Two-mode Rabi model: bounds on ⟨a†a⟩

A doublet (σz = ±1, σ₊ = σ₋† = |↑⟩⟨↓|) couples to untruncated oscillators a and b. In units of a's quantum,
H = a†a + b†b + 0.1σz + 0.1(ab + a†b†)(σ₊ + σ₋).
Enclose ⟨a†a⟩ in the lowest of the states that H connects to |0,0,↓⟩ (no quanta in a, none in b).

Bounds are rounded outwards (lower ones down, upper ones up), and pivots are rounded down. Widths come from the printed numbers.

abσ₊ annihilates |0,0,↓⟩, and a†b†σ₊ and a†b†σ₋ alternately generate |0,0,↓⟩, |1,1,↑⟩, |2,2,↓⟩, |3,3,↑⟩, |4,4,↓⟩, …. In this chain d(n) = ⟨n|H|n⟩ and β(n) = ⟨n−1|H|n⟩², counting sites from 0.
|2j,2j,↓⟩: d(2j) = 2j + 2j − 0.1 = 4j − 0.1, β(2j) = 0.01(2j)².
|2j+1,2j+1,↑⟩: d(2j+1) = (2j+1) + (2j+1) + 0.1 = 4j + 2.1, β(2j+1) = 0.01(2j+1)².
Thus d = −0.1, 2.1, 3.9, 6.1, 7.9, 10.1, 11.9, 14.1, … and β = 0, 0.01, 0.04, 0.09, 0.16, 0.25, 0.36, 0.49, ….

The lowest state is a trial state for H + εa†a, whose lowest level therefore obeys E(ε) ≤ E(0) + ε⟨a†a⟩. So E(0) is needed from above, and E(±ε) from below. The state ψ = (20, −1) has Σψ² = 401 and Σdψ² = −40 + 2.1 = −37.9, and the links subtract 2(20√0.01) ≥ 4, so ⟨H⟩ ≤ (−37.9 − 4)/401 ≤ −0.1044. Its own value of a†a, (1)/401 ≈ 0.00249, is no bound.

For ε = 0.05, d(2j) = 4.1j − 0.1 and d(2j+1) = 4.1j + 2.15. For any weight q > 0, a link can lower the energy by at most qψ(n)² + (β/q)ψ(n−1)², by a completed square. So H ≥ diag R, with R(n) = d(n) − q(n) − β(n+1)/q(n+1) and q(0) = 0. The weights q(2j) = 1.6(2j) and q(2j+1) = 1.6(2j+1) give
R(2j) = 4.1j − 0.1 − 1.6(2j) − 0.00625(2j+1) = 0.8875j − 0.10625,
R(2j+1) = 4.1j + 2.15 − 1.6(2j+1) − 0.00625(2j+2) = 0.8875j + 0.5375.
Beyond site 3, R(n) ≥ R(4) = 1.66875 ≥ x = −0.1046, so there the pivots of H − x, eliminated inwards by p(n) = d(n) − x − β(n+1)/p(n+1), are at least q(n). From q(4) = 6.4, rounding down:
p(3): 6.3546 − 0.16/6.4 → 6.3296
p(2): 4.1046 − 0.09/6.3296 → 4.0903
p(1): 2.2546 − 0.04/4.0903 → 2.2448
p(0): 0.0046 − 0.01/2.2448 → 0.0001
All are positive, so E(0.05) ≥ −0.1046.

For ε = −0.05, d(2j) = 3.9j − 0.1 and d(2j+1) = 3.9j + 2.05. The same q gives R(2j) = 0.6875j − 0.10625 and R(2j+1) = 0.6875j + 0.4375. Beyond site 3, R(n) ≥ R(4) = 1.26875 ≥ x = −0.1048, and from q(4) = 6.4:
p(3): 6.0548 − 0.16/6.4 → 6.0298
p(2): 3.9048 − 0.09/6.0298 → 3.8898
p(1): 2.1548 − 0.04/3.8898 → 2.1445
p(0): 0.0048 − 0.01/2.1445 → 0.0001
So E(−0.05) ≥ −0.1048.

Hence ⟨a†a⟩ ≥ (−0.1046 + 0.1044)/0.05 = −0.004 (which is trivial) and ⟨a†a⟩ ≤ (−0.1044 + 0.1048)/0.05 = 0.008. With more digits in the energies, and ⟨a†a⟩ ≈ 0.00208 as the scale:
last site kept | ε | lower | upper | width/⟨a†a⟩
1 | ±0.1 | 0.00172 | 0.00244 | 0.35
1 | ±0.01 | −0.0006 | 0.0047 | 2.5
1 | ±0.001 | −0.024 | 0.028 | 25
3 | ±0.1 | 0.00199 | 0.00219 | 0.096
3 | ±0.01 | 0.002073 | 0.002093 | 0.0096
3 | ±0.001 | 0.0020812 | 0.0020839 | 0.0013
5 | ±0.1 | 0.00199 | 0.00219 | 0.096
5 | ±0.01 | 0.002073 | 0.002093 | 0.0096
5 | ±0.001 | 0.0020815 | 0.0020836 | 0.0010

The curvature −E″(0) ≈ 0.0019 adds about 0.0019|ε| to the width at small ε, while errors in the energies are divided by |ε|. From the row with last site 5 and ε = ±0.001, 0.0020815 ≤ ⟨a†a⟩ ≤ 0.0020836.